The saturation field of the Hubbard model with exchange on the trimerized chain

Spin-½ electrons move on an infinite one-dimensional lattice with sites A, B and C in each cell. Each cell's bonds, with the far end's cell offset in brackets, are of two types:
  α (in trimers): A–B, B–C, with t = 1, J = 2
  β (between trimers): C–A(1), with t = 0.3, J = 0.18
Each site has two bonds.

  H = Σ_bonds [−t T_ij + J S_i·S_j] + Σ_sites U d_i,

with T_ij = Σ_σ (c†_iσ c_jσ + h.c.), n_i = n_i↑ + n_i↓, d_i = n_i↑ n_i↓ and S_i the spin at i. Here U = 8. There is n = 1 electron per site. A field adds −ω times the total Sᶻ. What is the least ω = ω_c at which the state with all spins up is a ground state?

Bounds are rounded outwards (lower ones down, upper ones up), and Lanczos's values of Δ up; a tiny safety margin can shift even round values. Percentages come from the printed bounds.

A lower bound on ω_c. The polarized state cannot hop, and is an eigenstate of H with energy 209/600 per site. If one flipped spin changes H by Δ, a dilute gas of them wins for ω < −Δ. Apply −S⁻_A + 2 S⁻_B − S⁻_C, summed over the cells R with phase exp(ikR) at k = π. Lanczos's recursion from this state has the diagonal elements −3.06, ≈6.9420, ≈6.5794, ≈2.0994, ≈6.0822 and squared couplings 6.1272, ≈2.3002, ≈2.7155, ≈9.6156. Numbers marked ≈ are rounded from exact fractions, which the later steps use. Two vectors give Δ ≤ −3.6390, and further ones −3.6509, −3.6515 and −3.6516.
A larger basis has every configuration, up to translation, that H reaches in a few steps from a flip within one site. With 75 of them, the lowest Δ is about −3.581 at k = 0, −3.586 at π/6, −3.599 at π/3, −3.617 at π/2, −3.635 at 2π/3, −3.647 at 5π/6 and −3.652 at π. At k = π the proved bounds are:
steps | configurations | ω_c is at least
1 | 9 | 3.6405
2 | 15 | 3.6516
Going on to 75 configurations adds nothing at this precision.
The flip can also fall apart. A hole at k = π changes H by at most −2.3388, and a distant down electron at k = 0 by at most 5.6612, which together prove nothing.

An upper bound. Spread the terms of one cell of H − ωSᶻ − μ Σ n_i over equivalent places in a cluster operator h, or in several (I, II, …). The whole is then a positive sum of symmetric copies of these, so if all spins up is lowest in each, it is an exact ground state. The table has the least ω for which this was proved, with each type of term's total shared equally and with the shares optimized. In equal sharing, each of several clusters counts once for every symmetric copy that it has per cell. The equivalent sites are A ~ C. Sites are named by position, so B1 is site B of cell 1.
row | sites | bonds | equal weights | optimized | excess over 3.6516 | seconds
(a) | A0 B0; C0 A1 | 1α; 1β | 5.301 | 3.932 | 7.7% | <0.1
(b) | B0 C0 A1 | 1α 1β | 5.356 | 3.801 | 4.1% | <0.1
(c) | B0 C0 A1 B1 | 2α 1β | 3.800 | 3.800 | 4.1% | <0.1
(d) | A0 B0 C0 A1 B1 | 3α 1β | 4.452 | 3.653 | 0.038% | 0.6
(e) | A0 B0 C0 A1 B1 C1 | 4α 1β | 3.676 | 3.652 | 0.011% | 0.5
(f) | B0 C0 A1 B1 C1 A2 B2 | 4α 2β | 4.871 | 3.652 | 0.011% | 3

Row (a), with sites numbered from 1 as listed, has bonds α 12 in I and β 12 in II. At ω = 3.94 and μ = 3.03, take
  h on I = −2 T_12 + 4 S_1·S_2 + 13.445 d_1 + 8 d_2 − 5.75 n_1 − 3.03 n_2 − 7.071 Sᶻ_1 − 3.94 Sᶻ_2.
  h on II = −0.3 T_12 + 0.18 S_1·S_2 + 2.555(d_1 + d_2)/2 − 0.31(n_1 + n_2)/2 − 0.809(Sᶻ_1 + Sᶻ_2)/2.
All spins up has −13.2855 and −0.6695. With Sᶻ lower by ½, 1, 3/2, … the lowest levels exceed that by about 3.21, 0.008, 9.57, 11.01 on I; 0.01, 0.004, 0.42, 0.81 on II. So ω_c ≤ 3.94. The table's 3.932 has a separate certificate, not shown, with less rounded coefficients.

Row (b) has bonds α 12, β 23. At ω = 3.81 and μ = 3.998, take
  h = −2 T_12 − 0.3 T_23 + 4 S_1·S_2 + 0.18 S_2·S_3 + 16.111 d_2 − 0.111 d_3 + 8 d_1 − 8.051 n_2 + 0.055 n_3 − 3.998 n_1 − 7.392 Sᶻ_2 − 0.228 Sᶻ_3 − 3.81 Sᶻ_1.
All spins up has −16.664. The levels exceed that by about 0.004, 0.01, 0.06, 0.20, 11.11, 11.43. So ω_c ≤ 3.81. The table's 3.801 has a separate certificate.

Row (d) has bonds α 12 23 45, β 34. At ω = 3.66 and μ = 3.998, take
  h = −0.443 T_12 − 1.272 T_23 − 0.285 T_45 − 0.3 T_34 − 0.171 S_1·S_2 + 2.442 S_2·S_3 + 1.729 S_4·S_5 + 0.18 S_3·S_4 + 0.182 d_1 + 12.76 d_3 + 3.058 d_4 + 8.479 d_2 − 0.479 d_5 − 0.09 n_1 − 6.376 n_3 − 1.53 n_4 − 4.237 n_2 + 0.239 n_5 − 0.004 Sᶻ_1 − 4.444 Sᶻ_3 − 2.872 Sᶻ_4 − 2.247 Sᶻ_2 − 1.413 Sᶻ_5.
All spins up has −16.439. The levels exceed that by about 0.001, 0.004, 0.007, 0.01, 0.04, 0.08, 2.81, 4.26, 9.52, 10.98. So ω_c ≤ 3.66. The table's 3.653 has a separate certificate.

Rows (e) and (f) tie for best, and equal weights reach only 3.676. Result: 3.6516 ≤ ω_c ≤ 3.652. So no larger complex can lie more than 0.0004 per flip below the best of the trial states. The upper bound comes from row (e), by a separate certificate that is not shown.